Order of two Bloch levels at M in a square lattice with plane group p4mm

A particle in the infinite continuum has H = −∇² + V, with

V = 0.2 C₁ + 0.1 C₂ + 0.2 C₃
C₁ = cos x + cos y
C₂ = cos 2x + cos 2y
C₃ = cos 3x cos y + cos x cos 3y

Lengths are in units of a/2π and energies of (2πħ/a)²/2m, for a square of side a. Reciprocal vectors G = (h, j) have integer entries, and |G|² = h² + j².

At Bloch vector k = (1/2, 1/2), sector A is even under (x, y) → (−x, y), and odd under (x, −y). Sector B is even under (−y, −x), and odd under (−x, y). Bound their lowest levels, E_A and E_B, and Δ = E_B − E_A.

Bounds are rounded outwards (lower ones down, upper ones up). Percentages and bounds on Δ come from the printed numbers.

Term by term V ≥ −(0.2×2 + 0.1×2 + 0.2×2) = −1, and subdividing the cell proves V ≥ v = −0.521.

Sector A has symmetrized waves of kinetic energy 0.5, 2.5, 2.5, …, of which 16 are needed.

function | kinetic energy t | mean square
f₁ = cos(x/2) sin(y/2) | 0.5 | 1/4
f₂ = cos(3x/2) sin(y/2) | 2.5 | 1/4
f₃ = cos(x/2) sin(3y/2) | 2.5 | 1/4
f₄ = cos(3x/2) sin(3y/2) | 4.5 | 1/4
f₅ = cos(5x/2) sin(y/2) | 6.5 | 1/4
f₆ = cos(x/2) sin(5y/2) | 6.5 | 1/4
f₇ = cos(5x/2) sin(3y/2) | 8.5 | 1/4
f₈ = cos(3x/2) sin(5y/2) | 8.5 | 1/4
f₉ = cos(7x/2) sin(y/2) | 12.5 | 1/4
f₁₀ = cos(5x/2) sin(5y/2) | 12.5 | 1/4
f₁₁ = cos(x/2) sin(7y/2) | 12.5 | 1/4
f₁₂ = cos(7x/2) sin(3y/2) | 14.5 | 1/4
f₁₃ = cos(3x/2) sin(7y/2) | 14.5 | 1/4
f₁₄ = cos(5x/2) sin(7y/2) | 18.5 | 1/4
f₁₅ = cos(9x/2) sin(y/2) | 20.5 | 1/4
f₁₆ = cos(9x/2) sin(3y/2) | 22.5 | 1/4

C₁f₁ = (1/2) f₂ + (1/2) f₃
C₂f₁ = (1/2) f₂ − (1/2) f₃ + (1/2) f₅ + (1/2) f₆
C₃f₁ = −(1/4) f₅ − (1/4) f₆ + (1/4) f₇ − (1/4) f₈ − (1/4) f₉ + (1/4) f₁₁ + (1/4) f₁₂ + (1/4) f₁₃
Vf₁ = 0.15 f₂ + 0.05 f₃ + 0.05 f₇ − 0.05 f₈ − 0.05 f₉ + 0.05 f₁₁ + 0.05 f₁₂ + 0.05 f₁₃
C₁f₂ = (1/2) f₁ − (1/2) f₂ + (1/2) f₄ + (1/2) f₅
C₂f₂ = (1/2) f₁ − (1/2) f₄ + (1/2) f₈ + (1/2) f₉
C₃f₂ = −(1/4) f₂ + (1/4) f₄ − (1/4) f₆ − (1/4) f₁₀ + (1/4) f₁₁ + (1/4) f₁₄ − (1/4) f₁₅ + (1/4) f₁₆
Vf₂ = 0.15 f₁ − 0.15 f₂ + 0.1 f₄ + 0.1 f₅ − 0.05 f₆ + 0.05 f₈ + 0.05 f₉ − 0.05 f₁₀ + 0.05 f₁₁ + 0.05 f₁₄ − 0.05 f₁₅ + 0.05 f₁₆

So f₁ has energy θ = 0.5, and squared couplings (after normalization) w₂ = 0.15² = 0.0225, w₃ = 0.05² = 0.0025, w₇ = 0.05² = 0.0025, w₈ = 0.05² = 0.0025, w₉ = 0.05² = 0.0025, w₁₁ = 0.05² = 0.0025, w₁₂ = 0.05² = 0.0025 and w₁₃ = 0.05² = 0.0025. Orthogonal to f₁ and f₂, H ≥ t + v ≥ 2.5 − 0.521 = 1.979. So E = 0.4846 is a lower bound if the Schur complement of H − E on f₁ and f₂ is nonnegative. Each other function lowers that by at most the product of its couplings over t + v − E, which leaves 1/4 × [[a, b], [b, c]], with
a = 0.0154 − 0.0025/1.4944 − 0.005/7.4944 − 0.005/11.4944 − 0.005/13.4944 ≥ 0.01225
c = 1.8654 − 0.01/3.4944 − 0.0125/5.4944 − 0.0025/7.4944 − 0.0075/11.4944 − 0.0025/17.4944 − 0.0025/19.4944 − 0.0025/21.4944 ≥ 1.85888
|b| = |0.15 + 0.0025/7.4944| ≤ 0.15034
As a > 0 and ac ≥ b², E_A ≥ 0.4846. From above, f₁ + u f₂ has energy (0.5 + 0.3 u + 2.35 u²)/(1 + u²), and u = −0.081 gives E_A ≤ 0.4880.

Sector B starts at t = 0.5, 2.5, 4.5, …, of which twelve are needed.

function | t | mean square
g₁ = sin(x/2) sin(y/2) | 0.5 | 1/4
g₂ = sin(3x/2) sin(y/2) + sin(x/2) sin(3y/2) | 2.5 | 1/2
g₃ = sin(5x/2) sin(y/2) + sin(x/2) sin(5y/2) | 6.5 | 1/2
g₄ = sin(5x/2) sin(3y/2) + sin(3x/2) sin(5y/2) | 8.5 | 1/2
g₅ = sin(7x/2) sin(y/2) + sin(x/2) sin(7y/2) | 12.5 | 1/2
g₆ = sin(5x/2) sin(5y/2) | 12.5 | 1/4
g₇ = sin(7x/2) sin(3y/2) + sin(3x/2) sin(7y/2) | 14.5 | 1/2
g₈ = sin(7x/2) sin(5y/2) + sin(5x/2) sin(7y/2) | 18.5 | 1/2
g₉ = sin(9x/2) sin(y/2) + sin(x/2) sin(9y/2) | 20.5 | 1/2
g₁₀ = sin(7x/2) sin(7y/2) | 24.5 | 1/4
g₁₁ = sin(11x/2) sin(y/2) + sin(x/2) sin(11y/2) | 30.5 | 1/2
g₁₂ = sin(11x/2) sin(3y/2) + sin(3x/2) sin(11y/2) | 32.5 | 1/2

C₁g₁ = −g₁ + (1/2) g₂
C₂g₁ = −(1/2) g₂ + (1/2) g₃
C₃g₁ = (1/4) g₃ − (1/4) g₄ − (1/4) g₅ + (1/4) g₇
Vg₁ = −0.2 g₁ + 0.05 g₂ + 0.1 g₃ − 0.05 g₄ − 0.05 g₅ + 0.05 g₇
C₁g₃ = (1/2) g₂ − (1/2) g₃ + (1/2) g₄ + (1/2) g₅
C₂g₃ = g₁ − (1/2) g₄ + g₆ + (1/2) g₉
C₃g₃ = (1/2) g₁ − (1/4) g₂ − (1/4) g₄ + (1/4) g₇ − (1/4) g₈ + (1/2) g₁₀ − (1/4) g₁₁ + (1/4) g₁₂
Vg₃ = 0.2 g₁ + 0.05 g₂ − 0.1 g₃ + 0.1 g₅ + 0.1 g₆ + 0.05 g₇ − 0.05 g₈ + 0.05 g₉ + 0.1 g₁₀ − 0.05 g₁₁ + 0.05 g₁₂

Here θ = 0.5 − 0.2 = 0.3, and w₂ = 0.05²×2 = 0.005, w₃ = 0.1²×2 = 0.02, w₄ = 0.05²×2 = 0.005, w₅ = 0.05²×2 = 0.005 and w₇ = 0.05²×2 = 0.005. Keeping g₁ and g₃, with E = 0.2923 below 2.5 − 0.521:
a = 0.0077 − 0.005/1.6867 − 0.005/7.6867 − 0.005/11.6867 − 0.005/13.6867 ≥ 0.00329
c = 12.2154 − 0.005/1.6867 − 0.03/11.6867 − 0.005/13.6867 − 0.005/17.6867 − 0.005/19.6867 − 0.01/23.6867 − 0.005/29.6867 − 0.005/31.6867 ≥ 12.20821
|b| = |0.2 − 0.005/1.6867 + 0.01/11.6867 − 0.005/13.6867| ≤ 0.19753
As a > 0 and ac ≥ b², E_B ≥ 0.2923. From above, g₁ + u g₃ has energy (0.3 + 0.4 u + 12.8 u²)/(1 + 2 u²), and u = −0.016 gives E_B ≤ 0.2968.

So far −0.1957 ≤ Δ ≤ −0.1878, which already puts B lower. Now let P project on a sector's n functions of least kinetic energy, listed above or not. Ritz's upper bound ignores the rest. Schur's lower bound keeps the couplings to them, but lowers V to −0.521 among them. Aronszajn's lowers W = V + 0.521 ≥ 0 to WP(PWP)⁻¹PW, and also bounds the second level, which Temple's inequality needs.

sector | n | Ritz (upper) | Schur | Aronszajn | Temple | (upper − best lower)/splitting | time
A | 1 | 0.500 | 0.481 | 0.482 | 0.472 | 9.4% | 3 ms
A | 3 | 0.4868 | 0.4851 | 0.4851 | 0.4783 | 0.88% | 3 ms
A | 8 | 0.48602 | 0.48520 | 0.48520 | 0.48058 | 0.43% | 3 ms
A | 19 | 0.48523520 | 0.48523514 | 0.48523514 | 0.48523430 | 3.1×10⁻⁵% | 4 ms
B | 1 | 0.3000 | 0.2920 | 0.2922 | 0.2764 | 4.1% | 3 ms
B | 3 | 0.2977 | 0.2927 | 0.2928 | 0.2813 | 2.5% | 3 ms
B | 7 | 0.29337 | 0.29300 | 0.29300 | 0.29106 | 0.19% | 3 ms
B | 16 | 0.29301530 | 0.29301527 | 0.29301527 | 0.29301492 | 1.6×10⁻⁵% | 3 ms

Hence −0.19221993 ≤ Δ ≤ −0.19221984, and B is lower. Among all the levels at this k (uncertified), E_A is shared by bands 2 and 3 and E_B is band 1.

First-order perturbation theory gives Δ = −0.2. Second order gives 0.5 − 0.025/2 − 0.005/8 − 0.005/12 − 0.005/14 ≈ 0.48610 for A, which is provably too high, by about 0.45% of |Δ|. For B it gives 0.3 − 0.005/2 − 0.02/6 − 0.005/8 − 0.005/12 − 0.005/14 ≈ 0.29277, which is provably too low, by about 0.13% of |Δ|.

Against E_B ≈ 0.2930153, at n = 7 the Ritz value, 0.2933632, is 0.0003479 too high and the Schur bound, 0.2930021, is 0.0000132 too low. The omitted part of the state has mean kinetic energy 15 and mean potential −0.01 (uncertified), where the bound assumes −0.521. Giving every omitted function the least of their kinetic energies, 14.5, makes the Schur bound 0.2930017, which changes its error by under 5%. Using the floor −1 instead makes the Schur bound 0.2929890, which multiplies its error by 2.0.